Free energy of the attractive lattice gas on the square lattice

The infinite square lattice has a site at each integer (x,y). Bonds join sites that differ by (1,0) or (0,1). Each site holds n = 0 or 1 particles. The Boltzmann weight has a factor 3^(nᵢnⱼ) for each bond and (1/8)^nᵢ for each site. Bound κ = lim Z^(1/N), where Z sums these weights on a rectangle of N sites with free boundaries. The free energy per site is −kT ln κ.

Bounds are rounded outwards (lower ones down, upper ones up), and the gaps between them come from the printed numbers.

Let λₙ and μₙ be the growth factors of Z per row on an open strip and on a cylinder, with rows of n sites. Building Z column by column instead uses a matrix S that is symmetric, because the weights are mirror symmetric. It is also positive semidefinite, by Schur's product theorem, since the matrix of weights along a bond of a row is. Rayleigh's principle for S, with half of a strip as trial vector, gives κ^(n−m) ≥ λₙ/λₘ for any m < n, and tr Sⁿ gives κⁿ ≤ μₙ (Calkin–Wilf).

Each growth factor is the top eigenvalue of a transfer matrix T. Rows equivalent under spatial symmetry form one class. Entry (i, j) sums the weights of all rows of class j that can follow one of class i.

Strip of 1, on 0, 1: 8T = [8 1; 8 3], so λ₁ = (11 + √57)/16 ≈ 1.1594.
Strip of 2, on 00, 01, 11: 64T = [64 16 3; 64 32 9; 64 48 27] maps (19, 26, 38) to (1746, 2390, 3490), so 3490/38 ≤ 64λ₂ ≤ 2390/26. Numerically, λ₂ ≈ 1.4359.
Cylinder of 2, joined both ways round, on 00, 01, 11: 64T = [64 16 9; 64 32 27; 64 48 81] maps (4, 7, 14) to (494, 858, 1726), so 858/7 ≤ 64μ₂ ≤ 494/4. Numerically, μ₂ ≈ 1.9249.
Strip of 3, on 000, 001, 010, 011, 101, 111: 512T = [512 128 64 48 8 9; 512 256 64 96 24 27; 512 128 192 144 8 27; 512 256 192 288 24 81; 512 384 64 144 72 81; 512 384 192 432 72 243] maps (12, 17, 18, 27, 24, 42) to (11338, 15950, 16990, 25706, 22842, 39726), so 15950/17 ≤ 512λ₃ ≤ 25706/27. Numerically, λ₃ ≈ 1.8458.
Cylinder of 3, on 000, 001, 011, 111: 512T = [512 192 72 27; 512 320 168 81; 512 448 360 243; 512 576 648 729] maps (7, 12, 23, 48) to (8840, 15176, 28904, 60392), so 28904/23 ≤ 512μ₃ ≤ 15176/12. Numerically, μ₃ ≈ 2.4605.
Strip of 4, on 0000, 0001, 0010, 0011, 0101, 0110, 0111, 1001, 1011, 1111: 4096T = [4096 1024 1024 384 128 192 144 64 48 27; 4096 2048 1024 768 256 192 288 192 144 81; 4096 1024 2048 768 256 576 432 64 96 81; 4096 2048 2048 1920 384 576 864 192 288 243; 4096 2048 2048 1152 640 576 864 192 288 243; 4096 1024 3072 1152 384 1728 1296 64 144 243; 4096 2048 3072 2304 768 1728 2592 192 432 729; 4096 3072 1024 1152 384 192 432 576 432 243; 4096 3072 2048 2304 768 576 1296 576 864 729; 4096 3072 3072 3456 1152 1728 3888 576 1296 2187] maps (5, 7, 8, 12, 11, 13, 20, 10, 17, 32) to (49552, 70256, 77056, 117824, 111424, 129520, 202384, 100240, 171648, 318704), so 77056/8 ≤ 4096λ₄ ≤ 111424/11. Numerically, λ₄ ≈ 2.4230.
Cylinder of 4, on 0000, 0001, 0011, 0101, 0111, 1111: 4096T = [4096 2048 768 128 288 81; 4096 3072 1536 256 720 243; 4096 4096 3072 384 1728 729; 4096 4096 2304 640 1728 729; 4096 5120 4608 768 3888 2187; 4096 6144 6912 1152 7776 6561] maps (17, 29, 54, 52, 106, 223) to (225743, 385485, 720007, 691847, 1406709, 2968319), so 1406709/106 ≤ 4096μ₄ ≤ 720007/54. Numerically, μ₄ ≈ 3.2469.

Each eigenvalue lies between a Rayleigh quotient and the largest ratio (Tv)ᵢ/vᵢ of a positive vector (Collatz–Wielandt), and what follows uses those enclosures unrounded, or the exact values. The table skips some odd n, takes the best m, and gives the least gap so far in ln κ over the estimated entropy, Δ ≈ 0.57 per site.
n | m | κ ≥ | κ ≤ | gap/Δ | time
2 | 1 | 1.2385 | 1.3874 | 20% | <0.01 s
3 | 2 | 1.2854 | 1.3501 | 8.6% | <0.01 s
4 | 3 | 1.3126 | 1.3424 | 3.9% | <0.01 s
5 | 4 | 1.3269 | 1.3405 | 1.8% | <0.01 s
6 | 5 | 1.3338 | 1.3399 | 0.80% | <0.01 s
8 | 7 | 1.3384 | 1.3397 | 0.17% | <0.01 s
10 | 9 | 1.33937 | 1.33959 | 0.029% | 0.01 s
12 | 11 | 1.339539 | 1.339580 | 0.0054% | 0.03 s
14 | 13 | 1.3395718 | 1.3395794 | 0.0010% | 0.1 s
16 | 15 | 1.3395778 | 1.3395793 | 0.00020% | 0.5 s

Altogether 0.2923544 ≤ ln κ ≤ 0.2923557. With all weights raised to the powers 1 ∓ 0.005, μ₁₆ gives κ ≤ 1.3414415 and κ ≤ 1.3377335. As ln κ is convex in that power, chords to κ ≥ 1.3395778 bound its slope, the mean log weight per site: −0.2781 ≤ ⟨ln w⟩ ≤ −0.2755. So the entropy has 0.5678 ≤ ln κ − ⟨ln w⟩ ≤ 0.5705.